The occupation of 17a′ in HSeF from energy bounds alone

HSeF lies in the yz plane, with z pointing from Se to F and H on the +y side. It has Se–H = 1.48 Å, Se–F = 1.78 Å and ∠HSeF = 95°. Ĥ is the Coulomb Hamiltonian of 14 electrons (30 more are frozen) in 9 orbitals: 12a′² 13a′² 14a′² 5a″² 15a′² 16a′² 6a″² of Hartree–Fock (RHF) in cc-pVDZ, and the 2 virtual combinations closest to the STO-3G space. Its rounded integrals define a finite-basis problem, not the continuum one. Energies are in mEh, with totals counted from E(RHF) = −2499.794 Eh. The Fock levels are 12a′ −1560 (91% on F), 13a′ −932 (73% on Se), 14a′ −659 (75% on F), 5a″ −647 (93% on F), 15a′ −622 (73% on F), 16a′ −502 (59% on Se), 6a″ −371 (93% on Se), 17a′ 184 (73% on Se) and 18a′ 316. Percentages are uncertified weights of orbitals on atoms and, below, of vectors in excitations i → a of the RHF determinant (only the largest are listed).

ψ is the lowest of 302 ¹A′ states (in Cs), and A is the occupation of 17a′, the number of electrons in that orbital. Operators are projected on these states. Enclose ⟨A⟩ in ψ from the concavity of the lowest energy of Ĥ + λA, using a sharp floor under the second level and these trial states, found anew at each λ in fixed orbitals: Ritz vectors in the Hartree–Fock determinant's Krylov spaces. Bounds are rounded outwards. Widths are taken from the printed bounds; other table entries, intermediate steps and diagnostics use unrounded values.

As exceptions, the worked example's bounds on ⟨A⟩, its δ, each λ* and ratios quoted in the text come from the printed numbers. The Ritz bound U is rounded up, and Temple's L down.

The RHF value is 0. A's spectrum lies between A₋ = 0 and A₊ = 2. With ψ as a trial state, the lowest ¹A′ level of Ĥ + λA obeys E₀(λ) ≤ E₀(0) + λ⟨A⟩. So ⟨A⟩ is enclosed by a Ritz bound U ≥ E₀(0) and Temple's L = E − σ²/(β − E) ≤ E₀(±λ), where E and σ are a trial state's mean energy and spread. β is the second level (at λ = 0, 52% 16a′ → 17a′) rounded down, and is proved by an untimed Cholesky factorization after lifting the lowest state. λ is in mEh.

Krylov 6 (6 functions) has U = −44.489. At λ = 100, L = −40.7138 − 9.4190²/(369 + 40.7138) ≈ −40.931, so ⟨A⟩ ≥ (−40.931 + 44.489)/100 ≈ 0.035. At λ = −50, L = −46.9138 − 14.751²/(217 + 46.9138) ≈ −47.739, so ⟨A⟩ ≤ (−44.489 + 47.739)/50 ≈ 0.065.
λ | E | σ | β | L | ⟨A⟩
−200 | −58.280 | 29.3 | −2 | −73.585 | ≤ 0.146
−100 | −49.861 | 18.0 | 164 | −51.385 | ≤ 0.069
−50 | −46.914 | 14.8 | 217 | −47.739 | ≤ 0.065
−20 | −45.406 | 13.2 | 248 | −46.003 | ≤ 0.076
−10 | −44.940 | 12.8 | 258 | −45.479 | ≤ 0.099
0 | −44.489 | 12.4 | 268 | −44.979 | –
20 | −43.634 | 11.6 | 289 | −44.039 | ≥ 0.022
50 | −42.453 | 10.6 | 319 | −42.766 | ≥ 0.034
100 | −40.714 | 9.42 | 369 | −40.931 | ≥ 0.035
200 | −37.887 | 8.09 | 458 | −38.019 | ≥ 0.032
500 | −32.416 | 7.86 | 515 | −32.530 | ≥ 0.023

Summed over excited states, the uncertified curvature −E₀″(0) is χ = 2×0.0767²/520 (46% 15a′ → 17a′) + 2×0.0792²/1088 (11% 14a′ 15a′ → 17a′ 18a′) + 2×0.0907²/1091 (15% 15a′² → 17a′²) + 2×0.0927²/1278 (24% 12a′ → 17a′) + … ≈ 0.000161. If the uncertainty δ = U − L(0) = 0.490 and χ stayed constant, ±λ would give a width of 2δ/λ + χλ, which is least, 0.025, at λ* = √(0.980/0.000161) ≈ 78. Of the actual 0.030, rounding aside, about 52% comes from the errors of L, 38% from curvature and the rest from the error of U. Upper bounds E cannot replace L: doing so at λ = ±5 would claim [0.04386, 0.04463], and miss the true 0.04491.

For each trial space, trying round λ in a range set by λ*, the excitation gap and A's spread, and with the width in units of 0.0449, the distance from RHF's 0 to the uncertified true 0.0449:
trial | dimension | ms each | δ | λ* | best λ tried | lower | upper | width
RHF | 1 | <0.1 | 210 | 1600 | 2000, −100 | A₋ | A₊ | 45
Krylov 2 | 2 | 0.7 | 37 | 680 | 2000, −100 | A₋ | 0.67 | 15
Krylov 4 | 4 | 1 | 2.9 | 190 | 200, −100 | 0.025 | 0.121 | 2.1
Krylov 6 | 6 | 2 | 0.49 | 78 | 100, −50 | 0.035 | 0.065 | 0.67
Krylov 8 | 8 | 2 | 0.051 | 25 | ±20 | 0.0411 | 0.0497 | 0.19
Krylov 12 | 12 | 3 | 0.00078 | 3.1 | ±2 | 0.0443 | 0.0455 | 0.027

From Krylov 6 to Krylov 12, δ shrinks 630-fold and the width 25-fold. The largest changes of occupation from RHF are 14a′ −0.011, 15a′ −0.029, 16a′ −0.027, 17a′ +0.045 and 18a′ +0.033 (uncertified).

Varying Se–F, with new orbitals but λ kept near its best value above, Krylov 12 gives:
Se–F | RHF value | β − U | δ | λ | lower | upper
1.50 Å | 0 | 449 | 0.00019 | ±2 | 0.02777 | 0.02813
1.78 Å | 0 | 313 | 0.00078 | ±2 | 0.0443 | 0.0455
2.10 Å | 0 | 172 | 0.0082 | ±5 | 0.1074 | 0.1138
2.40 Å | 0 | 92 | 0.055 | ±10 | 0.205 | 0.234
2.80 Å | 0 | 40 | 0.38 | 20, −10 | 0.37 | 0.50

So ⟨A⟩ rises at each step from 1.50 Å to 2.80 Å.